Bound states of a network with ten attractive vertices and three leads

The wires are AB, AC, AD, BE, CD, DG, FK, HK, IJ of length 1; EF, GH, GI, JK of length 2. Half-infinite leads start at E (two of them) and J. A continuous ψ has the energy ∫ψ′² + Σαψ(vertex)², with α = −3/2 at D and J; α = −1 at A, C, G and I; α = −1/2 at B, E, F and H; α = 0 at K. Count the levels λ = −κ² below the continuum, and bound them.

Bounds on λ and κ are rounded outwards (lower ones down, upper ones up), and for the supersolution κ coth κℓ is rounded down and κ/sinh κℓ up. Percentages and factors come from the printed bounds, and are rounded up.

For given vertex values, named after the vertices, the least energy is approached with ψ linear on the wires and nearly constant on the leads:

2A² + 3B²/2 + C² + 3D²/2 + E² + F² + G² + H² + I²/2 + 5K²/2 − 2AB − 2AC − 2AD − 2BE − 2CD − 2DG − EF − 2FK − GH − GI − 2HK − 2IJ − JK
= (3/2)(B − 2A/3 − 2E/3)² + (C − A − D)² + (1/3)(A − 6D − 2E)² − (23/2)(D + 8E/23 + 2G/23)² + (9/23)(E − 23F/18 + 8G/9)² + (13/36)(F + 16G/13 − 36K/13)² + (H − G/2 − K)² − (1/52)(G + 26I − 38K)² + (27/2)(I − 2J/27 − 38K/27)² − (2/27)(J + 103K/4)² + (391/8)K².

With three negative squares, there are exactly three negative levels.

Cutting every wire at its midpoint lowers all levels, and forcing ψ = 0 at a vertex's neighbours raises the lowest. Either way, each attractive vertex is left at the centre of a star, whose κ solves one equation.

vertex | cut star | pinned star
A | κ[3 tanh(κ/2)] = 1, κ ≤ 0.84 | unbound: Σ1/ℓ = 3 ≥ 1
B | κ[2 tanh(κ/2)] = 1/2, κ ≤ 0.723 | unbound: Σ1/ℓ = 2 ≥ 1/2
C | κ[2 tanh(κ/2)] = 1, κ ≤ 1.044 | unbound: Σ1/ℓ = 2 ≥ 1
D | κ[3 tanh(κ/2)] = 3/2, κ ≤ 1.044 | unbound: Σ1/ℓ = 3 ≥ 3/2
E | κ[2 + tanh(κ/2) + tanh(κ)] = 1/2, κ ≤ 0.216 | unbound: Σ1/ℓ = 3/2 ≥ 1/2
F, H | κ[tanh(κ/2) + tanh(κ)] = 1/2, κ ≤ 0.602 | unbound: Σ1/ℓ = 3/2 ≥ 1/2
G | κ[tanh(κ/2) + 2 tanh(κ)] = 1, κ ≤ 0.67 | unbound: Σ1/ℓ = 2 ≥ 1
I | κ[tanh(κ/2) + tanh(κ)] = 1, κ ≤ 0.888 | unbound: Σ1/ℓ = 3/2 ≥ 1
J | κ[1 + tanh(κ/2) + tanh(κ)] = 3/2, κ ≤ 0.752 | unbound: Σ1/ℓ = 3/2 ≥ 3/2

So λ₁ ≥ −1.09. No pinned star binds, though the network does.

For given vertex values, the least energy plus κ²∫ψ² is a quadratic form. Its matrix Q has the diagonal α + κ×(leads) + Σκ coth κℓ and the off-diagonals −κ/sinh κℓ. At κ = 0.86, (κ coth κℓ, κ/sinh κℓ) is (1.235, 0.887) for ℓ = 1; (0.916, 0.319) for ℓ = 2. Rounded down and applied to (41, 22, 54, 48, 7, 4, 24, 7, 15, 10, 4), Q gives

A: 2.705×41 − 0.887×(22 + 54 + 48) = 0.917
B: 1.970×22 − 0.887×(41 + 7) = 0.764
C: 1.470×54 − 0.887×(41 + 48) = 0.437
D: 2.205×48 − 0.887×(41 + 54 + 24) = 0.287
E: 3.371×7 − 0.887×22 − 0.319×4 = 2.807
F: 1.651×4 − 0.319×7 − 0.887×4 = 0.823
G: 2.067×24 − 0.887×48 − 0.319×(7 + 15) = 0.014
H: 1.651×7 − 0.319×24 − 0.887×4 = 0.353
I: 1.151×15 − 0.319×24 − 0.887×10 = 0.739
J: 1.511×10 − 0.887×15 − 0.319×4 = 0.529
K: 3.386×4 − 0.887×(4 + 7) − 0.319×10 = 0.597

Such a positive vector with no negative row (a supersolution) makes Q positive semidefinite, so λ₁ ≥ −0.7396. In general Q has one negative pivot for each level below −κ². Take the pivots from A to K.

At κ = 0.852 they are 2.69, 1.67, 1.12, 0.487, 2.63, 1.60, 0.292, 1.29, 0.693, 0.355, 0.674, and at 0.851 the negative one is K's −0.64, so −0.7260 ≤ λ₁ ≤ −0.7242.
At κ = 0.673 they are 2.44, 1.44, 0.853, −0.694, 2.61, 1.36, 2.68, 1.36, 0.863, 0.091, 0.044, and at 0.672 the negative ones are D's −0.70 and K's −0.053, so −0.4530 ≤ λ₂ ≤ −0.4515.
At κ = 0.111 they are 2.01, 1.01, 0.272, −10.3, 0.635, 0.625, 0.807, 0.707, 0.076, −13.0, 0.00069, and at 0.11 the negative ones are D's −10, J's −13 and K's −0.0070, so −0.01233 ≤ λ₃ ≤ −0.01210.

Against those upper bounds, κ² of the deepest cut stars overstates the binding energies by at most 51%, a factor of 2.5 and a factor of 66, and the supersolution, with κ set just above the numerical ground state's, overstates the first by at most 2.2%.